Lower bounds from smaller clusters, for charges (−2, −3, +6, −1) of masses (3, 1.5, 1, 1) in a plane

Four point charges move in a continuous plane, with H = Σ pᵢ²/2mᵢ + Σᵢ<ⱼ qᵢqⱼ/rᵢⱼ and ħ = 1. Particles 1 to 4 have charges −2, −3, +6, −1 and masses 3, 1.5, 1, 1. E is the bottom of the spectrum, at zero total momentum. Labels such as 13 name groups of particles. Bound E by splitting H.

Bounds are rounded outwards (lower ones down, upper ones up), with each ν in the sums over pairs rounded down. Gaps, and percentages of them, come from the printed numbers.

If H is split into pieces, E is at least the sum of their ground energies. An attraction −g/r with kinetic energy νk²/2, where the momentum k is conjugate to the separation, has the ground energy −2g²/ν. An isolated pair has ν = 1/mᵢ + 1/mⱼ:
attracting pairs | g | ν | energy alone
13 | 12 | 4/3 | −216
23 | 18 | 5/3 | −388.8
34 | 6 | 2 | −36

Drop the repulsions (12, 14, 24) and divide each particle's kinetic energy equally among its attractions. Rounded down, the pairs get ν₁₃ = 2/3; ν₂₃ = 1; ν₃₄ = 4/3, so E ≥ −2[144/(2/3) + 324/1 + 36/(4/3)] = −1134.0. Better, particle 3 gives 0.47 to 13 and 0.53 to 23. Then ν₁₃ = 0.8033; ν₂₃ = 1.196; ν₃₄ = 1, and E ≥ −2[144/0.8033 + 324/1.196 + 36/1] ≥ −972.4.

At zero total momentum p₁ can be eliminated, and any combination Σcₙpₙ with cⱼ − cᵢ = 1 (and c₁ = 0) is conjugate to the separation of i and j. A semidefinite program picks
k₁₃ = 0.645p₂ + p₃ + 0.444p₄, ν₁₃ = 1.077
k₂₃ = −0.6p₂ + 0.4p₃ − 0.059p₄, ν₂₃ = 1.523
k₃₄ = −0.024p₂ − 0.089p₃ + 0.911p₄, ν₃₄ = 1.344
To three decimals, Σνk² is 0.997p₂² + 1.331p₃² + 1.333p₄² + 0.664p₂·p₃ + 0.666p₂·p₄ + 0.667p₃·p₄, and twice the kinetic energy is p₂² + 1.333p₃² + 1.333p₄² + 0.667p₂·p₃ + 0.667p₂·p₄ + 0.667p₃·p₄. Unrounded, the latter minus the former is positive semidefinite. So E ≥ −2[144/1.077 + 324/1.523 + 36/1.344] ≥ −746.5.

A triple can also keep part of a repulsion. Each takes a positive part of the kinetic form, which fixes its three ν (rounded here, with their shares of the isolated values; the rest of each is spent in triples that lack that pair). Its energy is at least inf (hφ)/φ for its Hamiltonian h and any φ > 0 (Barta). Here log φ is a polynomial of 255 terms in compactified distances, and Bernstein expansions verify the infimum. With optimized shares:
123: potential −11.04/r₁₃ − 16.74/r₂₃ + 6/r₁₂, with ν₁₃ = 1.216 (91%), ν₂₃ = 1.551 (93%), ν₁₂ = 0.865 (87%). Its pair 23 alone would have −361.4, and the triple is above −461.87.
134: potential −0.96/r₁₃ − 2.46/r₃₄ + 2/r₁₄, with ν₁₃ = 0.1089 (8.2%), ν₃₄ = 0.6458 (32%), ν₁₄ = 0.3887 (29%). Its pair 34 alone would have −18.74, and the triple is above −19.01.
234: potential −1.26/r₂₃ − 3.54/r₃₄ + 3/r₂₄, with ν₂₃ = 0.1124 (6.7%), ν₃₄ = 0.8372 (42%), ν₂₄ = 0.5909 (35%). Its pair 34 alone would have −29.94, and the triple is above −30.28.
So E ≥ −461.87 − 19.01 − 30.28 ≥ −511.2.

From above, 200 correlated Gaussians give E ≤ −505.5, in ball arithmetic. Relative to that energy:
pieces | E ≥ | gap | seconds
pairs, equal shares | −1134.0 | 124% | –
pairs, tuned shares | −972.4 | 92% | –
pairs, mixed momenta | −746.5 | 48% | 0.03
triples | −511.2 | 1.1% | 140
Thus −511.2 ≤ E ≤ −505.5, from the row for triples. Triples close 98% of the gap that pairs leave.

The rest is uncertified. The triples' own trial energies add up to −507.6, so up to about 63% of their gap comes from bounding them, and the rest from the splitting. With the repulsions dropped, the best triples would give about −725. In the Gaussian state the repulsion is 133 (12), 7.84 (14) and 11.9 (24), or 63% of the pairs' gap of 241.0. Each triple's mean in that state exceeds its bound. The last column is the loss, relative to |E|, of the best splitting without that triple and its copies.
triple | mean | excess, over all copies | loss without it
123 | −459.42 | 2.45 | 36%
134 | −17.46 | 1.55 | 2.8%
234 | −28.67 | 1.61 | 4.9%

The relaxations' optimal ⟨1/r⟩, beside the Gaussian state's:
pairs | coupling | pairs' optimum | triples' optimum | Gaussians
12 | +6 | dropped | 22 | 22.1
13 | −12 | 44.6 | 32 | 32.7
14 | +2 | dropped | 4.8 | 3.92
23 | −18 | 47.3 | 41 | 41.5
24 | +3 | dropped | 5.0 | 3.96
34 | −6 | 17.9 | 6.3 | 4.14